Torsional levels of pyridazine-3-carbaldehyde

Let φ be the N–C–C–O dihedral angle of pyridazine-3-carbaldehyde (SMILES O=Cc1cccnn1). In cm⁻¹, on 2π-periodic functions,

H = −(d/dφ)F(d/dφ) + V, F = 1.84 + 0.03 cos φ + 0.12 cos 2φ,
V = 1958 + 936 cos φ − 1026 cos 2φ + 47 cos 3φ + 51 cos 4φ.

V was fitted to MP2/def2-TZVP energies along a relaxed scan (rms error 6 cm⁻¹), and F to the inverse reduced moment of inertia; the rounded numbers define H. Let E₀ < E₁ < … be the levels whose states are even in φ. Bound the ground level E₀ and the spacings above it, and find what they prove about the shape of pyridazine-3-carbaldehyde. All claims are about this model, not about experiment.

Bounds, including derived ones, the tabulated min U and any figure marked "at least" or "at most", are rounded outwards (lower ones down, upper ones up). Percentages come from the printed numbers.

Between 0° and 180°, V peaks at 80° (3100.4). The well at 0° has V = 1966.000 and V″ = 1929.00, so its harmonic quantum is √(2·1.99000·1929.00) = 87.621 and its harmonic ground level 2009.811. The well at 180° has V = 0.000 and V″ = 4647.00, so its harmonic quantum is √(2·1.93000·4647.00) = 133.931 and its harmonic ground level 66.966.

For any S(φ), Barta's inequality with exp S gives E₀ ≥ min U, where U = V − (FS′)′ − FS′². A cosine series S makes U a polynomial in cos φ, whose minimum is checked by Sturm's theorem.

S = −34.4 cos φ gives U ≈ 904.810 + 865.893 cos φ − 9.342 cos 2φ + 49.683 cos 3φ + 86.501 cos 4φ, with the minimum 66.292 at 174°.

S = −41.268 cos φ − 1.699 cos 2φ gives a U with the minima 66.5898 at 74° and 66.4845 at 173°.

S = −40.5256277 cos φ − 0.851502 cos 2φ + 0.29121277 cos 3φ gives a U with the minima 66.630167 at 120°, 66.582500 at 168° and 66.582500 at 180°.

cosines in S | best min U found | distance to the upper bound 66.582550, relative to the zero-point energy 66.6 | time
1 | 66.29 | 0.44% | 70 ms
2 | 66.484 | 0.15% | 100 ms
3 | 66.582500 | 7.5×10⁻⁵% | 200 ms

Excited levels need another argument. Keep cos mφ for m ≤ M. Within the omitted waves H ≥ 1.71m², and only the first 4 of them couple back, so a finite matrix bounds every level from below. That floor passes E₈ only from m ≈ √(2010/1.71) = 34.3. The upper ends are Ritz values, and the results after this table use M = 48. Rows that would repeat the one above are left out.

M | E₀ | E₈ | time
12 | [−128, 69] | [554, 2645] | 9 ms
18 | [66.494, 66.595] | [984, 2259] | 10 ms
24 | [66.582533, 66.582557] | [1340, 2081] | 20 ms
30 | [66.582549, 66.582550] | [1700, 2010] | 40 ms
36 | [66.582549, 66.582550] | [1966, 2010] | 40 ms
42 | [66.582549, 66.582550] | [2009.673614, 2009.673615] | 40 ms

In this table Barta's bound with 3 cosines is passed at M = 24. The lowest harmonic level, 66.966, is too high by at least 0.38.

With E₁ in [331.0790, 331.0791], the spacing E₁ − E₀ is 264.49 to 264.50. The same truncation works in the other sector, where the bounds are subtracted before rounding. Among sin mφ, the lowest level is 132.82 to 132.83 above E₀. E₀ is about 3033.8 below the lowest peak, at 80°.

Which levels belong to the well at 0°? A Ritz vector's residual, over the certified distance to the neighbouring levels, bounds the error in any probability (Davis–Kahan), here by 2×10⁻⁶. The weights from 0° to 80°, with its symmetric images, are:

level | energy | weight
E₀ | [66.582549, 66.582550] | ≤ 0.001
E₁ | [331.0790, 331.0791] | ≤ 0.001
E₂ | [590.7068, 590.7069] | ≤ 0.001
E₅ | [1335.4528, 1335.4529] | ≤ 0.001
E₆ | [1570.5604, 1570.5605] | ≤ 0.001
E₇ | [1798.0965, 1798.0966] | ≤ 0.001
E₈ | [2009.673614, 2009.673615] | ≥ 0.999

The omitted levels, E₃ to E₄, have weights of at most 0.001. So E₈ is the first of these levels to lie mostly in that range, and it is below the well's rim, 3100.4. That conformer of pyridazine-3-carbaldehyde is 1943.0 to 1943.1 cm⁻¹ above the ground level. Against the well at 180°, the minima alone would say 1966.00, and the harmonic levels 1942.85.

Gaps and ratios use the printed bounds unless stated. Intermediate decimals and uncertified values are each rounded from full precision, but the harmonic levels and the differences between wells use the printed ones.